Ground-state bootstrap of a double well coupled to two harmonic modes

On the whole of ℝ³, with ħ = 1, H = ½(p_x² + p_y² + p_z²) + V and
  V = 0.5(x² − 2)² + 0.5(y − x²/4)² + 2(z − y)².
Bound the ground energy E₀ on both sides.

Bounds, including derived ones, are rounded outwards (lower ones down, upper ones up). Widths, growth factors and percentages come from the printed numbers, and keep two significant digits.

Expanded, V = 0.53125x⁴ − 0.25x²y − 2x² + 2.5y² − 4yz + 2z² + 2. The ground state is invariant under x → −x. The partial derivatives of V are
  V_x = 2.125x³ − 0.5xy − 4x
  V_y = −0.25x² + 5y − 4z
  V_z = −4y + 4z
Stationarity, ⟨[H, O]⟩ = 0, gives
  O = xp_x: ⟨p_x²⟩ = 2.125⟨x⁴⟩ − 0.5⟨x²y⟩ − 4⟨x²⟩
  O = yp_y: ⟨p_y²⟩ = −0.25⟨x²y⟩ + 5⟨y²⟩ − 4⟨yz⟩
  O = zp_z: ⟨p_z²⟩ = −4⟨yz⟩ + 4⟨z²⟩
  O = p_y: −0.25⟨x²⟩ + 5⟨y⟩ − 4⟨z⟩ = 0
  O = p_z: −4⟨y⟩ + 4⟨z⟩ = 0
So E₀ = ⟨ε⟩, with ε = 1.59375x⁴ − 0.625x²y − 4x² + 5y² − 8yz + 4z² + 2.

Every state has ⟨O†O⟩ ≥ 0, and the ground state also has ⟨O†[H, O]⟩ ≥ 0, as O cannot lower its energy. For O = ∂_x + W, with a polynomial W, these are ⟨P⟩ ≥ 0 and ⟨N⟩ ≥ 0, where
  P = xV_x + W² − W_x, N = ½V_xx − 2WV_x + 0.5|∇W|², and likewise in the other variables.

From below:
  O = ∂_x + 0.2x: P₁ = 2.125x⁴ − 0.5x²y − 3.96x² − 0.2
  O = ∂_y + 1.9y − 1.1z − 0.2x²: P₂ = 0.04x⁴ − 1.01x²y + 0.44x²z + 8.61y² − 8.18yz + 1.21z² − 1.9
  O = ∂_z − 1.1y + 1.6z − 0.1x²: P₃ = 0.01x⁴ + 0.22x²y − 0.32x²z + 1.21y² − 7.52yz + 6.56z² − 1.6
  ε − 0.5P₁ − 0.5P₂ − 0.5P₃ = 0.50625x⁴ + 0.02x²y − 0.06x²z − 2.02x² + 0.09y² − 0.15yz + 0.115z² + 3.85
This equals 1.75 + vᵀGv, where the positive pivots of G's Gaussian elimination show that it is a sum of squares:
  v = (z, y, x², 1), G = [0.115, −0.075, −0.03, 0; −0.075, 0.09, 0.01, 0; −0.03, 0.01, 0.50625, −1.01; 0, 0, −1.01, 2.1], pivots ≈ 0.12, 0.041, 0.50, 0.044
Hence E₀ ≥ 1.75.

From above:
  O = ∂_x + 1.18x: N₄ = −5.015x⁴ + 1.18x²y + 12.6275x² − 0.25y − 1.3038
  O = ∂_y + 2.05y − 0.243z − 0.032x²: N₅ = −0.016x⁴ + 1.345x²y − 0.3775x²z + 0.002048x² − 20.5y² + 18.83yz − 1.944z² + 4.6307745
  O = ∂_z − 0.247y + 1.98z + 0.062x²: N₆ = 0.496x²y − 0.496x²z + 0.007688x² − 1.976y² + 17.816yz − 15.84z² + 3.9907045
  −ε − 0.32N₄ − 0.28N₅ − 0.29N₆ − 0.06V_y − 0.12V_z = 0.01553x⁴ − 0.27304x²y + 0.24954x²z − 0.02860296x² + 1.31304y² − 2.43904yz + 1.13792z² + 0.26y − 0.24z − 4.036705165
This equals −4.07 + vᵀGv:
  v = (z, y, x², 1), G = [1.13792, −1.21952, 0.12477, −0.12; −1.21952, 1.31304, −0.13652, 0.13; 0.12477, −0.13652, 0.01553, −0.01430148; −0.12, 0.13, −0.01430148, 0.033294835], pivots ≈ 1.1, 0.0061, 5.5×10⁻⁴, 0.020
Hence E₀ ≤ 4.07.

Give weight 1 to x and weight 2 to y, z and each momentum. Both conditions, for all O up to a total weight, and stationarity, for products of two such O, form a semidefinite program in the moments. Its least and greatest ⟨H⟩ bound E₀, and its duals are checked exactly. The width between the bounds is relative to the zero-point energy, E₀ − min V ≈ 2.97.

constraints | free moments | lower | upper | width | seconds
⟨V⟩ with position moments only | 9 | 0 | none | — | 0.008
weight 2, without ⟨O†[H, O]⟩ ≥ 0 | 6 | 1.86 | none | — | 0.01
weight 2 (8 operators) | 6 | 1.86 | 3.39 | 0.52 | 0.02
weight 3 (14 operators) | 15 | 2.85 | 3.38 | 0.18 | 0.04
weight 4 (35 operators) | 31 | 2.974603 | 2.999 | 0.0082 | 0.2
weight 5 (56 operators) | 69 | 2.97464320 | 2.974655 | 4.0×10⁻⁶ | 1
weight 6 (112 operators) | 107 | 2.97464384 | 2.97464385 | 3.4×10⁻⁹ | 14

Trial states give E₀ ≤ 3.30 (Hartree product) and E₀ ≤ 2.9746530 (24 oscillator states a variable). The bootstrap's upper bound passes the first at weight 4.

With constraints left out at weight 5, each bound's distance from the opposite end of the best interval, [2.97464384, 2.97464385], grows by the factor in brackets:

restriction | lower | upper
no O above weight 2 mixes variables | 2.958 (×26000) | 3.065 (×8100)
⟨O†[H, O]⟩ ≥ 0 only to weight 4, stationarity kept | 2.974603 (×63) | 2.999 (×2200)
⟨O†O⟩ only to weight 4 | 2.9746382 (×8.7) | 2.9759 (×110)
no O of weight 5 acts on y | 2.974614 (×46) | 2.990 (×1400)
no O of weight 5 acts on z | 2.9746410 (×4.4) | 2.97523 (×53)

The same constraints bound other means. The further columns are uncertified.

mean of | certified at weight 5 | a loose optimum at weight 2, without ⟨O†[H, O]⟩ ≥ 0 | Hartree product state
y | [0.34093, 0.34094] | 0.51 | 0.34
z | [0.34093, 0.34094] | 0.51 | 0.34
x² | [1.36372, 1.36374] | 2.03 | 1.36
y² | [0.54480, 0.54481] | 0.67 | 0.34
z² | [0.61280, 0.61281] | 0.74 | 0.37
x²y² | [0.80123, 0.80126] | not fixed | 0.46
yz | [0.40537, 0.40538] | 0.53 | 0.12
x²z² | [0.88482, 0.88485] | not fixed | 0.50
x⁴ | [3.03572, 3.03579] | 4.12 | 3.00

The covariance of x² and y² is in [0.05825, 0.05831], so they are correlated. O = x + 0.04xy + 0.03xz − 0.11x³ has zero mean, ⟨O[H, O]⟩ ≤ 0.2296 and ⟨O²⟩ ≥ 0.8581, so E₁ − E₀ ≤ 0.268 (diagonalization gives 0.232). A Gaussian with variances 0.21, 0.22 and 0.25, centred at (−1.2, 0.39, 0.39), gives E₀ ≤ 3.465, above the best upper bound by 17% of the zero-point energy.